Matching powers in a factorization for a linear rotor in an axial field

(a) A linear rotor has H = L² + V with V = −6 cos θ − (25/4) cos²θ − 2 cos³θ − (1/4) cos⁴θ, in units of its rotational constant. E₀ is its lowest energy with L_z = 1. Choose the factorization so as to cancel as much of V as possible. Does it give E₀ exactly?
(b) As in (a), with V = −10 cos²θ − 8 cos³θ − 4 cos⁴θ.

Bounds are rounded outwards (lower ones down, upper ones up). Percentages come from the rounded numbers as printed.

(a) Writing ψ = f(θ) sin θ e^(iϕ) turns H into −∇² + V on f, where ∇²f = f″ + 3f′ cot θ, with weight sin³θ, and V gains the constant 2. With c = cos θ ∈ [−1, 1] and the constant 2 included, V = −c⁴/4 − 2c³ − 25c²/4 − 6c + 2.

For real W(θ), integrating ‖f′ + Wf‖² by parts gives H = A†A + U, with A = d/dθ + W and U = V + div W − W², where div W = W′ + 3W cot θ. As A†A ≥ 0, E₀ ≥ inf U, and a number lies under U if the difference can be written with no negative term. Take W = (ac + b) sin θ, and cancel the coefficients in U of
  c⁴: a² − 1/4 = 0, take a = 1/2
  c³: 2ab − 2 = b − 2 = 0, so b = 2

With W = (c/2 + 2) sin θ,
  div W = 5c²/2 + 8c − 1/2 and W² = −c⁴/4 − 2c³ − 15c²/4 + 2c + 4
  U = −5/2
is constant. A annihilates χ = exp(−∫W), and χ is smooth and bounded. So E₀ = −5/2 exactly.

For comparison: take f = 1 + 3c + 3c², so that f′ = (−6c − 3) sin θ. Averaging over the normalized measure, ⟨cⁿ⁺²⟩/⟨cⁿ⟩ = (n + 1)/(n + 5) and odd moments vanish, so ⟨c²⟩ = 1/5, ⟨c⁴⟩ = 3/35, ⟨c⁶⟩ = 1/21 and ⟨c⁸⟩ = 1/33. Then
  norm = ⟨9c⁴ + 18c³ + 15c² + 6c + 1⟩ = 27/35 + 3 + 1 = 167/35
  kinetic = ⟨−36c⁴ − 36c³ + 27c² + 36c + 9⟩ = −108/35 + 27/5 + 9 = 396/35
  potential = ⟨−9c⁸/4 − 45c⁷/2 − 96c⁶ − 198c⁵ − 196c⁴ − 187c³/2 − 49c²/4 + 6c + 2⟩ = −3/44 − 32/7 − 84/5 − 49/20 + 2 = −3371/154
and E₀ ≤ (396/35 − 3371/154)/(167/35) = −8143/3674 < −2.21. That is too high by 2.4% of the height above the bottom of the well (12.0).

(b) With c = cos θ ∈ [−1, 1] and the constant 2 included, V = −4c⁴ − 8c³ − 10c² + 2.

Take W = (ac + b) sin θ, and cancel the coefficients in U of
  c⁴: a² − 4 = 0, take a = 2
  c³: 2ab − 8 = 4b − 8 = 0, so b = 2

With W = (2c + 2) sin θ,
  div W = 10c² + 8c − 2 and W² = −4c⁴ − 8c³ + 8c + 4
  U = −4
is constant. A annihilates χ = exp(−∫W), and χ is smooth and bounded. So E₀ = −4 exactly.

For comparison: take f = 1 + 3c + 5c², so that f′ = (−10c − 3) sin θ. Averaging over the normalized measure, ⟨cⁿ⁺²⟩/⟨cⁿ⟩ = (n + 1)/(n + 5) and odd moments vanish, so ⟨c²⟩ = 1/5, ⟨c⁴⟩ = 3/35, ⟨c⁶⟩ = 1/21 and ⟨c⁸⟩ = 1/33. Then
  norm = ⟨25c⁴ + 30c³ + 19c² + 6c + 1⟩ = 15/7 + 19/5 + 1 = 243/35
  kinetic = ⟨−100c⁴ − 60c³ + 91c² + 60c + 9⟩ = −60/7 + 91/5 + 9 = 652/35
  potential = ⟨−100c⁸ − 320c⁷ − 566c⁶ − 476c⁵ − 192c⁴ − 8c³ + 28c² + 12c + 2⟩ = −100/33 − 566/21 − 576/35 + 28/5 + 2 = −8972/231
and E₀ ≤ (652/35 − 8972/231)/(243/35) = −23344/8019 < −2.911. That is too high by 6.1% of the height above the bottom of the well (18.0).